Density-matrix bounds for BeBH as the Be–B bond stretches, (4e, 7o)

The model geometry is Cs, with these bond lengths in Å: Be–B 1.92; B–H 1.22. Angle: H–B–Be 121°. From there Be–B is set to r = 1.6, 1.92, 2.3, 2.8, 3.3, 3.8 and 4.8 Å, the pieces moving rigidly. At each point H is the Coulomb Hamiltonian of 4 electrons in the 7 natural orbitals of a ¹A′ CASSCF/def2-SVP solution, with 3 inner orbitals (3 a′) kept full. This finite model is defined by its integrals in double precision, and its lower bounds say nothing about the continuum.

Orbitals at 1.92 Å (Cs labels; main atomic weights):
1 (a′): σ(Be–B); B 2s 39%, B 2p 31%
2 (a′): mixed; Be 2s 39%, B 2p 33%
3 (a′): nonbonding; B 2p 53%, Be 2p 24%
4 (a″): π(Be–B); B 2p 63%, Be 2p 31%
5 (a′): Be 2p
6 (a″): π*(Be–B); Be 2p 67%, B 2p 28%
7 (a′): σ*(Be–B); Be 2p 55%, B 2p 14%, non-valence 13%

E(r) is H's lowest singlet eigenvalue, in millihartree (mEh) from −39.649 hartree. The correlation energy will mean its depth below the restricted Hartree–Fock solution of H that is reached from Φ, the closed-shell determinant of these orbitals with most weight in that state. How do the lower bounds hold up along this path, and do MP2 or coupled cluster fall below them?

Energy bounds are rounded outwards (lower ones down, upper ones up), and MP2, CCSD and CCSD(T) energies towards E. The bounds' gaps, and the percentages that follow, come from the printed numbers, and are rounded up where marked ≤.

⟨H⟩ is linear in the one- and two-electron density matrices (the moments), so its minimum under conditions that every state obeys is a lower bound, here certified in interval arithmetic. The minimizing moments are called the optimum. With annihilators a, occupations n = a†a and their total N, ⟨B†B⟩ ≥ 0 for any linear combination B of monomials aa (D), a†a† (Q) or a†a (G). For aaa (T1) or a†aa (T2), the three-electron terms cancel in ⟨B†B + BB†⟩ ≥ 0. The moments are spin-invariant, and obey the sum rules ⟨X(N − 4)⟩ = ⟨XS_z⟩ = 0 for X = 1 or a†a.

Full CI gives the trial state Ψ (¹A′), which is numerically exact, so the gaps below are the lower bounds' own slack.
r | natural occupations | weight of Φ | correlation energy | E ≤
1.6 Å | 1.94 1.54 0.45 0.04 0.01 0.01 0.01 | 0.75 | 97.0 | −71.338
1.92 Å | 1.94 1.54 0.43 0.04 0.02 0.02 0.01 | 0.74 | 95.6 | −101.388
2.3 Å | 1.91 1.63 0.30 0.06 0.04 0.03 0.02 | 0.78 | 88.9 | −93.123
2.8 Å | 1.88 1.75 0.13 0.08 0.06 0.06 0.04 | 0.82 | 81.8 | −82.719
3.3 Å | 1.86 1.79 0.09 0.08 0.07 0.07 0.05 | 0.83 | 81.9 | −82.939
3.8 Å | 1.86 1.79 0.08 0.07 0.07 0.07 0.06 | 0.83 | 82.4 | −84.251
4.8 Å | 1.85 1.80 0.07 0.07 0.07 0.07 0.07 | 0.83 | 82.6 | −85.013

Lower bounds, with each gap as a share of the correlation energy:
r | DQ | DQG | DQG+T1 | DQG+T1+T2
1.6 Å | −158.0 (89%) | −77.49 (6.3%) | −76.58 (5.4%) | −71.603 (0.27%)
1.92 Å | −216.6 (121%) | −108.48 (7.4%) | −107.35 (6.2%) | −101.714 (0.34%)
2.3 Å | −236.5 (161%) | −100.47 (8.3%) | −99.37 (7.0%) | −93.399 (0.31%)
2.8 Å | −239.0 (191%) | −86.79 (5.0%) | −85.99 (4.0%) | −82.825 (0.13%)
3.3 Å | −253.0 (208%) | −84.656 (2.1%) | −84.412 (1.8%) | −82.970 (0.038%)
3.8 Å | −273.6 (230%) | −84.946 (0.84%) | −84.809 (0.68%) | −84.261 (0.012%)
4.8 Å | −312 (275%) | −85.186 (0.21%) | −85.127 (0.14%) | −85.015 (≤ 0.0025%)
mean seconds | 0.08 | 0.2 | 0.3 | 2.1

Next is the DQG optimum, uncertified. An eigenvalue is the least value of a condition's mean square over B with coefficients of norm 1 (– if above −10⁻⁵).
r | DQG gap | largest difference from Ψ's occupations | T1 eigenvalue | T2 eigenvalue | gap closed by T1
1.6 Å | 6.152 | 0.013 | −0.0088 | −0.018 | 15%
1.92 Å | 7.092 | 0.018 | −0.0097 | −0.020 | 16%
2.3 Å | 7.347 | 0.021 | −0.010 | −0.023 | 15%
2.8 Å | 4.071 | 0.014 | −0.012 | −0.020 | 20%
3.3 Å | 1.717 | 0.0066 | −0.0054 | −0.015 | 14%
3.8 Å | 0.695 | 0.0033 | −0.016 | −0.027 | 20%
4.8 Å | 0.173 | 0.0015 | −0.028 | −0.042 | 34%

At 1.92 Å, Ψ has the leading weights |2200000⟩ 0.744, |2020000⟩ 0.203, |1101010⟩ 0.010 (digits are occupations of that point's natural orbitals, in order). The DQG optimum violates T2, for example on orbitals 1 [σ(Be–B)], 2 [mixed] and 4 [π(Be–B)]. Take B₁ = a†₄↓a₂↑a₁↑ and B₂ = a†₂↓a₄↑a₁↑ (braces are anticommutators).
rounded mean of | Ψ | DQG
{B₁†, B₁} = n₁↑n₂↑(1−n₄↓) + (1−n₁↑)(1−n₂↑)n₄↓ = n₄↓ + n₁↑n₂↑ − n₁↑n₄↓ − n₂↑n₄↓ | 0.7483 | 0.7578
{B₂†, B₂} = n₁↑(1−n₂↓)n₄↑ + (1−n₁↑)n₂↓(1−n₄↑) | 0.0117 | 0.0026
{B₁†, B₂} = −[n₁↑ + (1−n₁↑)]a†₂↑a†₂↓a₄↓a₄↑ = −a†₂↑a†₂↓a₄↓a₄↑ | 0.0585 | 0.0565
In the last column the cross term's size exceeds the Cauchy–Schwarz limit √(0.7578×0.0026) = 0.0444. For B = B₁ − 10B₂, ⟨B†B + BB†⟩ = 0.7578 + 100×0.0026 − 20×0.0565 = −0.1122, against 0.7483 in Ψ. Alone, this 2×2 block gains next to nothing.

At 2.3 Å, where the DQG gap is largest in mEh, Ψ has the leading weights |2200000⟩ 0.778, |2020000⟩ 0.135, |1101010⟩ 0.019. The DQG optimum violates T2, for example on orbitals 2, 7 [σ*(Be–B)]. For B = a†₇↓a₇↑a₂↑, {B†, B} = n₂↑n₇↑(1−n₇↓) + (1−n₂↑)(1−n₇↑)n₇↓ = n₇↓ + n₂↑n₇↑ − n₂↑n₇↓ − n₇↑n₇↓ has the mean 0.0009 in Ψ, but −0.0017 in that optimum. Alone, this inequality gives E ≥ −100.38, closing 1.2% of the gap.

At 4.8 Å, Ψ has the leading weights |2200000⟩ 0.832, |0202000⟩ 0.032, |2000020⟩ 0.031. The DQG optimum violates T1, for example on orbitals 1 [on B], 3 [σ(Be–B)], 4 [B 2pπ] and 7 [Be 2p]. Take B₁ = a₇↑a₄↓a₄↑, B₂ = a₇↑a₃↓a₃↑ and B₃ = a₇↑a₁↓a₁↑.
rounded mean of | Ψ | DQG
{B₁†, B₁} = n₄↑n₄↓n₇↑ + (1−n₄↑)(1−n₄↓)(1−n₇↑) = 1 − n₄↑ − n₄↓ − n₇↑ + n₄↑n₄↓ + n₄↑n₇↑ + n₄↓n₇↑ | 0.932 | 0.966
{B₂†, B₂} = n₃↑n₃↓n₇↑ + (1−n₃↑)(1−n₃↓)(1−n₇↑) | 0.931 | 0.948
{B₃†, B₃} = n₁↑n₁↓n₇↑ + (1−n₁↑)(1−n₁↓)(1−n₇↑) | 0.093 | 0.041
{B₁†, B₂} = [n₇↑ + (1−n₇↑)]a†₄↑a†₄↓a₃↓a₃↑ = a†₄↑a†₄↓a₃↓a₃↑ | 0.032 | 0.031
{B₁†, B₃} = [n₇↑ + (1−n₇↑)]a†₄↑a†₄↓a₁↓a₁↑ = a†₄↑a†₄↓a₁↓a₁↑ | −0.182 | −0.182
{B₂†, B₃} = [n₇↑ + (1−n₇↑)]a†₃↑a†₃↓a₁↓a₁↑ = a†₃↑a†₃↓a₁↓a₁↑ | −0.160 | −0.160
For B = B₁ + B₂ + 5B₃, the last column gives ⟨B†B + BB†⟩ = 0.966 + 0.948 + 25×0.041 + 2×0.031 − 10×0.182 − 10×0.160 = −0.419, against 0.832 in Ψ. Alone, this 3×3 block, the better of two tried, gives E ≥ −85.157, closing 17% of the gap.

MP2, CCSD (iterated from the CISD amplitudes) and CCSD(T) are floating-point values for the same H, on the restricted Hartree–Fock solution that Φ relaxes to.
r | HOMO–LUMO gap (hartree) | MP2 | CCSD | CCSD(T)
1.6 Å | 0.26 | −26.0 | −70.34 | −71.07
1.92 Å | 0.25 | −56.3 | −99.2 | −100.71
2.3 Å | 0.28 | −47.9 | −91.1 | −92.18
2.8 Å | 0.34 | −39.0 | −82.10 | −82.42
3.3 Å | 0.37 | −38.8 | −82.65 | −82.797
3.8 Å | 0.40 | −39.6 | −84.128 | −84.189
4.8 Å | 0.41 | −40.1 | −84.995 | −85.003
All the values shown lie above the upper bounds, and so above E.

One point's lower bound and another's upper bound enclose E(4.8 Å) − E(1.92 Å), which the trial energies put at 16.375.
conditions | at least | at most | width over that
DQG | −85.186 − (−101.388) = 16.202 | −85.013 − (−108.48) = 23.467 | 44%
DQG+T1 | −85.127 − (−101.388) = 16.261 | −85.013 − (−107.35) = 22.337 | 37%
DQG+T1+T2 | −85.015 − (−101.388) = 16.373 | −85.013 − (−101.714) = 16.701 | 2.0%
DQG proves that 1.92 Å is the lowest of these points in this orbital space, whereas DQ cannot rule out 1.6 Å, 2.3 Å, 2.8 Å, 3.3 Å, 3.8 Å or 4.8 Å.